Temple and Schur bounds for Cr₃V₂ as a 5-site fragment of the honeycomb lattice

Sites 1, 2, 3 are Cr³⁺ (s = 3/2); sites 4, 5 are V⁴⁺ (s = 1/2). H = Σ J Sᵢ·Sⱼ over 4 bonds (model values, cm⁻¹):
J = 10 on 1–3, 2–4, 3–4
J = 9 on 3–5
Bound E(S), the lowest energy of total spin S, and find the ground state's spin.

Bounds are rounded outwards (lower ones down, upper ones up), and the squared elements w and the terms of Schur's sum are rounded up. Errors and differences come from the printed numbers.

With S(…) summing spins, H is H₀ = 10 S(1,4,5)·S₃ plus V = 10 S₂·S₄ − S₃·S₅. If S(1,5), S(1,4,5) and S(1,3,4,5) have spins a, b and c, H₀ has Kambe's levels ε = −5 b(b+1) + 5 c(c+1) − 18.75. Piece by piece,
  10 S₂·S₄ ≥ −10×(1/2)×(3/2 + 1) = −12.5
  −S₃·S₅ ≥ −(3/2)×(1/2) = −0.75
So V ≥ −12.5 − 0.75 = −13.25.

By Weyl, a sector's nth level is at least its nth ε − 13.25; ρ is this bound for n = 2. Its first Kambe state has ⟨H⟩ = η ≥ E, where each bond of V adds J × projection factors × the dot product of the groups it joins. V's squared elements w to other states follow from 6j symbols, and only nonzero ones are listed. Temple gives E ≥ η − Σw/(ρ − η) if η < ρ. The Schur complement gives E ≥ L if L < ρ and Σ w/(ε − 13.25 − L) ≤ η − L.

S = 1/2, 8 multiplets: (a, b, c) = (2, 5/2, 1) at ε = −52.5, (2, 5/2, 2) at −32.5, (1, 3/2, 1) at −27.5, (2, 3/2, 1) at −27.5, …
  η = −52.5 + 10×(7/20)×(−5/2) − 1×(1/5)×(−21/4) = −60.2, and ρ = −45.75.
  To (2, 5/2, 2) at −32.5: w = 10²×63/1600 = 3.9375
  To (1, 3/2, 1) at −27.5: w = 27/80 = 0.3375
  To (2, 3/2, 1) at −27.5: w = (5×10 − 1)²×9/400 < 54.03
  To (2, 3/2, 2) at −7.5: w = 10²×3/400 = 0.75
  Temple: E ≥ −60.2 − 59.055/14.45 ≥ −64.29.
  Schur: L = −62.91 works, as 3.9375/17.16 + 0.3375/22.16 + 54.03/22.16 + 0.75/42.16 ≤ 0.23 + 0.016 + 2.439 + 0.018 = 2.703 ≤ 2.71.

S = 3/2, 13 multiplets: (a, b, c) = (2, 5/2, 1) at ε = −52.5, (1, 3/2, 0) at −37.5, (2, 3/2, 0) at −37.5, (2, 5/2, 2) at −32.5, …
  η = −52.5 + 10×(7/20)×(−1) − 1×(1/5)×(−21/4) = −54.95, and ρ = −50.75.
  To (2, 3/2, 0) at −37.5: w = 10²×3/4 = 75
  To (2, 5/2, 2) at −32.5: w = 10²×63/500 = 12.6
  To (1, 3/2, 1) at −27.5: w = 27/80 = 0.3375
  To (2, 3/2, 1) at −27.5: w = (2×10 − 1)²×9/400 = 8.1225
  To (2, 3/2, 2) at −7.5: w = 10²×3/125 = 2.4
  Temple: E ≥ −54.95 − 98.46/4.2 ≥ −78.40, worse than Weyl's −65.75.
  Schur: L = −62.52 works, as 75/11.77 + 12.6/16.77 + 0.3375/21.77 + 8.1225/21.77 + 2.4/41.77 ≤ 6.3722 + 0.7514 + 0.0156 + 0.3732 + 0.0575 = 7.5699 ≤ 7.57.

S = 5/2, 12 multiplets: (a, b, c) = (2, 5/2, 1) at ε = −52.5, (2, 5/2, 2) at −32.5, (1, 3/2, 1) at −27.5, (2, 3/2, 1) at −27.5, …
  η = −52.5 + 10×(7/20)×(3/2) − 1×(1/5)×(−21/4) = −46.2, and ρ = −45.75.
  To (2, 5/2, 2) at −32.5: w = 10²×1323/8000 < 16.54
  To (1, 3/2, 1) at −27.5: w = 27/80 = 0.3375
  To (2, 3/2, 1) at −27.5: w = (3×10 + 1)²×9/400 < 21.63
  To (2, 3/2, 2) at −7.5: w = 10²×63/2000 = 3.15
  Temple: E ≥ −46.2 − 41.6575/0.45 ≥ −138.78, worse than Weyl's −65.75.
  Schur: L = −51.34 works, as 16.54/5.59 + 0.3375/10.59 + 21.63/10.59 + 3.15/30.59 ≤ 2.959 + 0.032 + 2.043 + 0.103 = 5.137 ≤ 5.14.

Diagonalization certifies −61.73312 ≤ E(1/2) ≤ −61.73311. Errors from that upper end, relative to η − E ≈ −60.2 + 61.73311 = 1.53311, with Schur and Ritz keeping the lowest Kambe states exactly:
  Weyl: ≥ −65.75 (262%)
  Temple: ≥ −64.29 (167%)
  1 state: ≥ −62.91 (77%), ≤ −60.2 (100%)
  2 states: ≥ −62.73 (65%), ≤ −60.39 (88%)
  4 states: ≥ −61.7406 (0.49%), ≤ −61.716 (1.1%)
  5 states: ≥ −61.7398 (0.44%), ≤ −61.718 (0.99%)
  7 states: ≥ −61.73313 (<0.01%), ≤ −61.73308 (<0.01%)
Second-order perturbation theory, −60.2 − 3.9375/20 − 0.3375/25 − 54.03/25 − 0.75/45 ≈ −62.59, is too low by 56% of η − E.

For other spins Weyl gives E(7/2) ≥ −45.75 from (2, 5/2, 2), E(9/2) ≥ −15.75 from (2, 5/2, 3), E(11/2) ≥ 24.25 from (2, 5/2, 4). That leaves S = 1/2 and 3/2 open. With every sector diagonalized, E(1/2) ≤ −61.73311 and any other spin has E ≥ −59.248, so 1/2 is lowest, by at least 2.48511 cm⁻¹.